Testing seven moments of two boson modes

The a are boson annihilation operators. Does any state have these means?
  (a) ⟨a₂⟩ = 0.6, ⟨a₂²⟩ = 0.3, ⟨a₁†a₁⟩ = 1.35, ⟨a₂†a₂⟩ = 0.85, ⟨a₁†a₁a₂⟩ = 1.1, ⟨a₁†a₁a₂²⟩ = −0.2, ⟨a₁†a₂†a₁a₂⟩ = 0.65
  (b) ⟨a₂⟩ = 0.4, ⟨a₂²⟩ = 0, ⟨a₁†a₁⟩ = 0.45, ⟨a₂†a₂⟩ = 0.65, ⟨a₁†a₁a₂⟩ = 0.1, ⟨a₁†a₁a₂²⟩ = 0, ⟨a₁†a₂†a₁a₂⟩ = 0.2
  (c) ⟨a₂⟩ = −0.9, ⟨a₂²⟩ = 0.3, ⟨a₁†a₁⟩ = 0.25, ⟨a₂†a₂⟩ = 0.8, ⟨a₁†a₁a₂⟩ = −0.1, ⟨a₁†a₁a₂²⟩ = 1, ⟨a₁†a₂†a₁a₂⟩ = 0.1
  (d) ⟨a₂⟩ = −0.4, ⟨a₂²⟩ = 0, ⟨a₁†a₁⟩ = 0.9, ⟨a₂†a₂⟩ = 0.9, ⟨a₁†a₁a₂⟩ = −0.2, ⟨a₁†a₁a₂²⟩ = 0, ⟨a₁†a₂†a₁a₂⟩ = 0.4

(a) For A = x₁·a₁† + x₂·a₁†a₂† + x₃·a₁†a₂ with real x, every state has ⟨A†A⟩ = xᵀMx ≥ 0. Here Mᵢⱼ is the real part of ⟨Oᵢ†Oⱼ⟩, for the operators O in A. The given means are real, so the adjoint of each operator has the same mean:
  M₁₁ = 1 + ⟨a₁†a₁⟩; M₁₂ = ⟨a₂⟩ + ⟨a₁†a₁a₂⟩; M₁₃ = ⟨a₂⟩ + ⟨a₁†a₁a₂⟩
  M₂₂ = 1 + ⟨a₁†a₁⟩ + ⟨a₂†a₂⟩ + ⟨a₁†a₂†a₁a₂⟩; M₂₃ = ⟨a₂²⟩ + ⟨a₁†a₁a₂²⟩
  M₃₃ = ⟨a₂†a₂⟩ + ⟨a₁†a₂†a₁a₂⟩
With the given numbers, M = [[2.35, 1.7, 1.7], [1.7, 3.85, 0.1], [1.7, 0.1, 1.5]]. No principal 2 × 2 minor is negative. Completing squares,
  20xᵀMx = (2/15)(17x₁ + x₂ + 15x₃)² + (1/1905)(127x₁ + 476x₂)² − (5343/127)x₂².

The squared forms are independent, so a negative coefficient makes xᵀMx negative for some x, and no state has these means. For example, A = 2a₁† − 2a₁†a₂ − a₁†a₂† demands 5 − 12⟨a₂⟩ + 5⟨a₁†a₁⟩ + 4⟨a₂²⟩ + 5⟨a₂†a₂⟩ − 12⟨a₁†a₁a₂⟩ + 4⟨a₁†a₁a₂²⟩ + 5⟨a₁†a₂†a₁a₂⟩ ≥ 0, but 5 − 12·0.6 + 5·1.35 + 4·0.3 + 5·0.85 − 12·1.1 + 4·(−0.2) + 5·0.65 = −0.75.

(b) With the given numbers, M = [[1.45, 0.5, 0.5], [0.5, 2.3, 0], [0.5, 0, 0.85]]. Completing squares,
  20xᵀMx = (1/17)(10x₁ + 17x₃)² + (2/23)(5x₁ + 23x₂)² + (8189/391)x₁².

No square has a negative coefficient, which proves nothing by itself. But the means are those of (2 + a₁† + 3a₂† + 2a₁†a₂† + a₁†²)|0⟩, of squared norm 20.

(c) With the given numbers, M = [[1.25, −1, −1], [−1, 2.15, 1.3], [−1, 1.3, 0.9]]. Completing squares,
  20xᵀMx = (5x₁ − 4x₂ − 4x₃)² + 2(5x₂ + x₃)² − 23x₂².

No state has these means: A = a₁† + 2a₁†a₂ − a₁†a₂† demands 2 + 2⟨a₂⟩ + 2⟨a₁†a₁⟩ − 4⟨a₂²⟩ + 5⟨a₂†a₂⟩ + 2⟨a₁†a₁a₂⟩ − 4⟨a₁†a₁a₂²⟩ + 5⟨a₁†a₂†a₁a₂⟩ ≥ 0, but 2 + 2·(−0.9) + 2·0.25 − 4·0.3 + 5·0.8 + 2·(−0.1) − 4 + 5·0.1 = −0.2.

(d) With the given numbers, M = [[1.9, −0.6, −0.6], [−0.6, 3.2, 0], [−0.6, 0, 1.3]]. Completing squares,
  10xᵀMx = (1/13)(−6x₁ + 13x₃)² + (1/8)(−3x₁ + 16x₂)² + (1571/104)x₁².

The means pass, and are those of (−a₁† + a₂† + 2a₁†a₂† + a₁†² − a₂†²)|0⟩, of squared norm 10.